Is there a complete gap above band 3 of a hexagonal lattice with space group P321?

An atom in the infinite continuum has H = −∇² + V with

V = −0.8 [cos(x + z) + cos(y − z) + cos(x − y − z)] + 0.8 [sin(2x − y) − sin(x − 2y) − sin(x + y)] cos z.

The coordinates are the phases bᵢ·r of the cell's reciprocal basis, so ∇² = ∂x² + ∂x∂y + ∂y² + 0.5∂z², with energies in units of ħ²b₁²/2m. Reciprocal vectors G = (h, j, l) have integer entries, and |G|² = h² + hj + j² + 0.5l². Bound Δ = min E₄(k) − max E₃(k), over the whole Brillouin zone of the primitive cell. Γ is the point k = 0.

Bounds are rounded outwards (lower ones down, upper ones up), and squared distances are rounded up. Percentages and bounds on Δ come from the printed numbers, unless marked “before rounding” or “by slope”.

Term by term V ≥ −(0.8×3 + 0.8×3) = −4.8, and subdividing the cell proves V ≥ v = −2.41. Treated as separate oscillators (uncertified), the wells give Δ ≈ 0.70.

well at (in units of π) | per primitive cell | V | curvatures κ | quanta √(2κ) | lowest level
(0, 1/2, 0) | 3 | −2.40 | 1.10, 1.20, 4.50 | 1.48, 1.55, 3.00 | 0.62
(0, 0, 0) | 3 | −2.40 | 1.20, 1.20, 1.20 | 1.55, 1.55, 1.55 | −0.08
(0, 5/4, 1) | 3 | −2.26 | 0.515, 2.64, 4.10 | 1.01, 2.30, 2.86 | 0.83

Symmetry and time reversal leave 1/12 of the zone, a polyhedron with corners A = (0, 0, 1/2), A′ = (0, 0, −1/2), L = (1/2, 0, 1/2), L′ = (1/2, 0, −1/2), H = (1/3, 1/3, 1/2) and H′ = (1/3, 1/3, −1/2), where |k|² ≤ 11/24. Plane waves up to a cutoff give upper bounds. On the rest H(k) ≥ d(G) = (|G| − |k|max)² − 2.41. If every d exceeds 0.4, subtracting Σ V|G⟩⟨G|V/(d − 0.4) over them (Schur) gives a lower matrix, whose levels below 0.4 are lower bounds at every k. Where a coarse search puts the edges, the two matrices give:

G² up to | waves | least d | E₃ at A | E₄ at L
2 | 23 | (√3 − 0.677)² − 2.41 ≈ −1.3 | ≤ −0.074, no lower bound | ≤ 0.485, no lower bound
4.5 | 73 | (√5 − 0.677)² − 2.41 ≈ 0.02 | ≤ −0.173, no lower bound | ≤ 0.201, no lower bound
7.5 | 157 | (√8 − 0.677)² − 2.41 ≈ 2.2 | [−0.258, −0.239] | [0.110, 0.143]
11.5 | 273 | (√12 − 0.677)² − 2.41 ≈ 5.4 | [−0.2460, −0.2446] | [0.1288, 0.1333]
16 | 443 | (√16.5 − 0.677)² − 2.41 ≈ 9.0 | [−0.24536, −0.24520] | [0.13067, 0.13102]

With 443 waves, the symmetry points and corners show that Δ ≤ 0.132 + 0.246 = 0.378:

k | levels for V = 0 | lower bands, roughly | E₃ | E₄
Γ | 0, 1/2 (×2), 1 (×6) | −0.66, −0.41 | [−0.349, −0.348] | [0.314, 0.316]
A | 1/8 (×2), 9/8 (×14) | −0.58, −0.57 | [−0.246, −0.245] | [0.269, 0.271]
M = (1/2, 0, 0) | 1/4 (×2), 3/4 (×6) | −0.52, −0.51 | [−0.391, −0.389] | [0.194, 0.195]
K = (1/3, 1/3, 0) | 1/3 (×3), 5/6 (×6) | −0.50, −0.47 | [−0.468, −0.467] | [0.245, 0.247]
L | 3/8 (×4) | −0.53, −0.46 | [−0.437, −0.435] | [0.130, 0.132]
H | 11/24 (×6) | −0.49, −0.46 | [−0.465, −0.463] | [0.164, 0.166]

In between, use that H(k) − |k|² is affine in k. Cut the domain into eight cells and freeze the three lowest states of each centre. Their top Ritz value is at least E₃ and convex in k, so the corners prove E₃ ≤ −0.037:

corners (worst 6 cells) | top Ritz value there
A, A′, (1/4, 0, 0), (1/6, 1/6, 0) | −0.037, −0.040, −0.350, −0.345
A, L, H, (1/6, 1/6, 0) | −0.065, −0.388, −0.385, −0.293
(1/6, 1/6, 0), A′, L′, H′ | −0.265, −0.086, −0.353, −0.371
A, L, (1/4, 0, 0), (1/6, 1/6, 0) | −0.087, −0.331, −0.334, −0.327
(1/4, 0, 0), A′, L′, (1/6, 1/6, 0) | −0.321, −0.124, −0.274, −0.321
(1/4, 0, 0), L, L′, (1/6, 1/6, 0) | −0.353, −0.292, −0.172, −0.348

For E₄, cut the domain afresh, and in each cell add to the lower matrix a large multiple of the projector on the centre's three lowest states. That has rank three, so the least eigenvalue μ is still at most E₄. For any point c, μ − |k − c|² is concave in k, so its least value at the corners bounds the whole cell. With rounded entries this gives E₄ ≥ −0.087:

corners (worst 6 cells) | μ there | c | squared distance to c | least difference
(1/6, 1/6, 0), L, H, H′ | 0.155, 0.070, 0.104, 0.050 | (0.41, 0.17, −0.02) | 0.061, 0.157, 0.156, 0.136 | −0.087
(1/4, 0, 0), L, L′, (1/6, 1/6, 0) | 0.196, 0.028, 0.094, 0.184 | (0.5, 0, 0.07) | 0.065, 0.093, 0.163, 0.086 | −0.069
(1/6, 1/6, 0), L, L′, (5/12, 1/6, 0) | 0.168, 0.048, 0.084, 0.204 | (0.5, 0, 0.04) | 0.085, 0.106, 0.146, 0.022 | −0.062
A, A′, L′, (1/6, 1/6, 0) | 0.194, 0.220, 0.077, 0.187 | (0.29, 0, −0.08) | 0.253, 0.173, 0.133, 0.026 | −0.059
A, L, (1/4, 0, 0), (1/6, 1/6, 0) | 0.179, 0.027, 0.197, 0.162 | (0.4, 0.01, 0.46) | 0.165, 0.010, 0.130, 0.149 | 0.013
A, L, H, (1/6, 1/6, 0) | 0.150, 0.069, 0.107, 0.152 | (0.29, 0.09, 0.46) | 0.120, 0.035, 0.073, 0.118 | 0.030

Conversely, E₃ ≥ −0.24536 at A and E₄ ≤ 0.13102 at L, so Δ ≤ 0.37638. The slack is the distance to that, as a share of its size. Now bisect the worst cell repeatedly, each half keeping its parent's bound if that is better. Here the corner values and distances aren't rounded. For comparison, the last column uses only that √(E + 2.41) has slope at most 1 in k, with at least as many cells.

cells | max E₃ ≤ | min E₄ ≥ | Δ ≥ | slack | time | Δ ≥, by slope
3 + 3 | 0.105 | −0.142 | −0.247 | 166% | 1.5 s | −3.078
8 + 8 | −0.037 | −0.086 | −0.049 | 113% | 5.0 s | −2.197
40 + 40 | −0.213 | 0.092 | 0.305 | 19% | 31 s | −0.981
200 + 200 | −0.2452 | 0.1301 | 0.3753 | 0.29% | 190 s | −0.295

So 0.3753 ≤ Δ ≤ 0.37638, and the gap is complete. Before rounding, the cutoff's uncertainty in the two levels behind the upper bound makes up 50% of this interval. Discarding the cells whose bounds rule them out puts the maximum within 0.063 of A and the minimum within 0.096 of L, up to symmetry, so the gap is indirect. The oscillator estimate is about 1.9 times the gap.

The same proof at other depths gives:

V scaled by | max E₃ | min E₄ | Δ
0.25 | [0.812, 0.813] | [0.432, 0.434] | [−0.381, −0.378]
0.5 | [0.476, 0.477] | [0.406, 0.408] | [−0.071, −0.068]
0.75 | [0.123, 0.124] | [0.302, 0.303] | [0.178, 0.180]
1 | [−0.24536, −0.2452] | [0.1301, 0.13102] | [0.3753, 0.37638]

The gap opens between 0.5 and 0.75 times this depth.